Casimir bounds for Fe₈ as a sulfide-bridged doubly bridged double cubane

All 8 sites are Fe²⁺ (s = 2). H = Σ J Sᵢ·Sⱼ over 14 bonds (model values, cm⁻¹):
J = 150 on 1–2, 1–3, 1–4, 2–3, 2–4, 3–4, 5–6, 5–7, 5–8, 6–7, 6–8, 7–8
J = 50 on 3–6, 4–5
Bound E₀, the lowest of its 390,625 energies, by splitting H into solvable pieces.

Bounds are rounded outwards (lower ones down, upper ones up). Gaps, the slack and its shares come from the printed numbers.

If H is a sum of pieces, E₀ is at least the sum of their lowest eigenvalues. S(A) sums the spins on the sites A, so S(A)² = Σ s(s+1) + 2Σ Sᵢ·Sⱼ. Two such spins of sizes a and b, coupled to c (written a ⊗ b → c), have S(A)·S(B) = [c(c+1) − a(a+1) − b(b+1)]/2. Images are under the 16 symmetries generated by (7 8), (3 4)(5 6), (1 2) and (1 7)(2 8)(3 5)(4 6).

Minimizing each bond, E₀ ≥ −12×150×2×(2 + 1) − 2×50×2×(2 + 1) = −11400. That would need S₃·S(1,2,4,6) = −4×6 = −24, below its minimum −18.

A star is a site with some of its neighbours. A linear program shares the couplings among stars:
  25 S₃·S(1,2,4,6) ≥ −25×2×(8 + 1) = −450; likewise S₄·S(1,2,3,5), S₅·S(4,6,7,8) and S₆·S(3,5,7,8)
  75 S₁·S(2,3,4) ≥ −75×2×(6 + 1) = −1050; likewise S₂·S(1,3,4), S₇·S(5,6,8) and S₈·S(5,6,7)
  50 S₃·S(1,2,4) ≥ −50×2×(6 + 1) = −700; likewise S₄·S(1,2,3), S₅·S(6,7,8) and S₆·S(5,7,8)
Pairs in several pieces get their full J: 2×75 = 150 on 1–2; 75 + 50 + 25 = 150 on 1–3; 2×50 + 2×25 = 150 on 3–4; 2×25 = 50 on 3–6 (and pairs equivalent by symmetry). So E₀ ≥ −4×450 − 4×1050 − 4×700 = −8800. No weights do better: ⟨Sᵢ·Sⱼ⟩ = −6 on 1–2, 3–4, 5–6, 7–8; −4 on 1–3, 1–4, 2–3, 2–4, 3–6, 4–5, 5–7, 5–8, 6–7, 6–8 obeys all such inequalities at this energy. But it makes S(1,2,3,4)² = 24 + 2×(−2×6 − 4×4) = −32, below its minimum 0.

Adding triangles and tetrahedra:
  75 S(1,2,3,4)² ≥ 0; likewise S(5,6,7,8)²
  50 S₃·S₆ ≥ −50×2×(2 + 1) = −300; likewise S₄·S₅
Subtract the squares' s(s+1) terms, 600×6 = 3600. So E₀ ≥ −2×300 − 3600 = −4200. Bicliques such as S(1,2)·S(3,4) gain nothing.

S(A)², S(B)² and S(A)·S(B) commute, so mixed pieces are solvable too, bonded or not:
  25 S₃·S(1,2,4,6) + 5 S(1,2,4,6)² is least at 2 ⊗ 5 → 3: 25×(−12) + 5×30 = −150 [4 images]
  50 S₃·S(1,2,4) + 27.5 S(1,2,4)² is least at 2 ⊗ 2 → 0: 50×(−6) + 27.5×6 = −135 [4 images]
  −10 S₃·S(5,7,8) + 5 S(5,7,8)² is least at 2 ⊗ 2 → 4: −10×4 + 5×6 = −10 [4 images]
Pairs in several pieces get their full J: 2×55 + 4×10 = 150 on 1–2; 55 + 50 + 25 + 2×10 = 150 on 1–3; 10 − 10 = 0 on 1–5; 2×50 + 2×25 = 150 on 3–4; 2×10 − 2×10 = 0 on 3–5; 2×25 = 50 on 3–6 (and pairs equivalent by symmetry). Subtract the squares' s(s+1) terms, 470×6 = 2820. So E₀ ≥ −4×150 − 4×135 − 4×10 − 2820 = −4000.

Any state's mean energy bounds E₀ from above. A collinear state with 2, 3, 5, 7 down frustrates 1–4, 2–3, 5–7, 6–8 and gives −8×600 − 2×200 + 4×600 = −2800. In a coupled state Sᵢ acts as gᵢS(A) (projection theorem), with g = 1 at first. Joining A to B adds the energy K times the product S(A)·S(B), where K = Σ J gᵢgⱼ over the bonds between them:
  Align S(3,5) to 4: g = 1/2.
  Align S(4,6) to 4: g = 1/2.
  S₇ with S₈, 2 ⊗ 2 → 0: product (0 − 6 − 6)/2 = −6, K = 150, energy −900.
  S₁ with S₂, 2 ⊗ 2 → 0: product (0 − 6 − 6)/2 = −6, K = 150, energy −900.
  S(3,5) with S(4,6), 4 ⊗ 4 → 0: product (0 − 20 − 20)/2 = −20, K = 2×150×(1/2)×(1/2) + 2×50×(1/2)×(1/2) = 100, energy −2000.
So E₀ ≤ −2×900 − 2000 = −3800, with S = 0.

method | certified E₀ | relative gap to −3869.3
14 bonds | ≥ −11400.0 | 195%
+ 60 stars | ≥ −8800.0 | 127%
+ 10 triangles and tetrahedra | ≥ −4200.0 | 8.5%
+ 7 bicliques | ≥ −4200.0 | 8.5%
12 pieces as above | ≥ −4000.0 | 3.4%
SDP, ⟨O†O⟩ ≥ 0 for O linear in the spins (7 moments, <0.1 s) | ≥ −4200.1 | 8.5%
SDP, O quadratic (67 moments, <0.1 s) | ≥ −3874.8 | 0.14%
collinear | ≤ −2800.0 | 28%
coupled | ≤ −3800.0 | 1.8%
matrix-product state (5 multiplets kept, S = 0, 0.6 s) | ≤ −3869.3 | 0

Uncertified ⟨Sᵢ·Sⱼ⟩, averaged over images, in the matrix-product state (coupled state in brackets): −6.00 (−6.00) on 1–2, 0.00 (0.00) on 1–3, −5.55 (−5.00) on 3–4, −4.04 (−5.00) on 3–6. The last split's slack, −3869.3 + 4000 = 130.7, divides among its pieces by how far their means in that state (from unrounded correlations) exceed their minima:
piece | mean | minimum | share with images
50 S₃·S(1,2,4) + 27.5 S(1,2,4)² | −112.5 | −135 | 69%
25 S₃·S(1,2,4,6) + 5 S(1,2,4,6)² | −143.9 | −150 | 19%
−10 S₃·S(5,7,8) + 5 S(5,7,8)² | −5.9 | −10 | 13%
Rounding makes the shares total 101%.